Two electrons on a 4-sphere, between two solvable couplings

Two electrons on the surface of a 4-sphere in ℝ⁵ have H = −½(∇₁² + ∇₂²) + V, with V = 18/r along the chord r, for unit radius. For a radius of 18 bohr the energy is E/324 hartree. E is the lowest level of symmetry ³P°, whose states are functions of r times z₁ − z₂.

Bounds are rounded outwards (lower ones down, upper ones up), and λ's fraction of the way between the solvable couplings is rounded down. Relative errors come from the printed numbers.

Write the state as f(r) times the free state with orbital momenta 0 and 1. On f, H = 2 + K + V, and means ⟨…⟩ have the weight r⁵(4 − r²) on [0, 2]. Here Krᵏ = ¼k(k + 8) rᵏ − k(k + 4) rᵏ⁻². With V = λ/r and ε = E − 2, f = Σcₖrᵏ needs k(k + 4)cₖ = λcₖ₋₁ + [¼(k − 2)(k + 6) − ε]cₖ₋₂, with c₀ = 1.

To end at degree 3 the series needs ε = 33/4, and then c₁ = (1/5)λ, c₂ = −11/16 + (1/60)λ², c₃ = −(151/1680)λ + (1/1260)λ³ and c₄ = 143/2048 − (121/26880)λ² + (1/40320)λ⁴. The largest zero of c₄, λ² = 363/4 + √(21681/4), λ ≈ 12.8208, gives the nodeless ground state f ≈ 1 + 2.564r + 2.052r² + 0.5202r³.

To end at degree 4 the series needs ε = 12, and then c₁ = (1/5)λ, c₂ = −1 + (1/60)λ², c₃ = −(59/420)λ + (1/1260)λ³, c₄ = 7/32 − (9/1120)λ² + (1/40320)λ⁴ and c₅ = (167/10080)λ − (37/151200)λ³ + (1/1814400)λ⁵. The largest zero of c₅, λ² = 222 + √19224, λ ≈ 18.9908, gives likewise f ≈ 1 + 3.798r + 5.011r² + 2.768r³ + 0.5466r⁴.

ε(λ) is concave, being a minimum of linear functions, and λ = 18 lies at least 0.83941 of the way from 12.8208 to 18.9908, so ε ≥ 33/4 + 0.83941 × 15/4 ≥ 11.3977. The two exact states, used as trial states, give the tangents 33/4 + 5.1792 × 0.61568 ≤ 11.43873 and 12 − 0.9908 × 0.60084 ≤ 11.40469, whose slopes are their means of 1/r.

At λ = 18 itself, take ε = 11.34, the best from a scan, and stop at degree 4, working with exact coefficients and rounding only for display:
f ≈ 1 + 3.6r + 4.455r² + 2.2603r³ + 0.38876r⁴
(K + V − 11.34)f ≈ 0.01347r³ + 0.2566r⁴.
Both are positive, so Barta gives ε ≥ 11.34.
With 12.87 and degree 3:
f ≈ 1 + 3.6r + 4.3275r² + 1.8887r³
(K + V − 12.87)f ≈ −0.06057r² − 8.726r³.
Their signs differ everywhere, so the mean energy is lower and ε ≤ 12.87.

⟨Krᵏ⟩ = 0 and ⟨r⟩ = 32/21 give ⟨r²⟩ = 12/5, ⟨r³⟩ = 128/33, ⟨r⁴⟩ = 32/5, ⟨r⁵⟩ = 1536/143, ⟨r⁶⟩ = 128/7, ⟨r⁷⟩ = 2048/65 and ⟨r⁸⟩ = 384/7. So Barta's unrounded f has ⟨f²⟩ ≈ 909.37, mean 11.34 + 0.06371380 and variance 0.0001551. The series ends at degree 5 with one change of sign at λ ≈ 15.02, where the second level is therefore at least 65/4, and it rises with λ, so Temple subtracts 0.0001551/(65/4 − 11.40371380).

Against the estimate ε ≈ 11.40369144 from 14 powers:
method | ε | relative error
chord | ≥ 11.3977 | 0.053%
series of degree 4 | ≥ 11.34 | 0.56%
Temple | ≥ 11.4036817 | 8.5×10⁻⁵%
better tangent | ≤ 11.40469 | 0.0088%
series of degree 3 | ≤ 12.87 | 13%
mean of Barta's f | ≤ 11.403714 | 0.00020%
Hence 13.4036817 ≤ E ≤ 13.403714.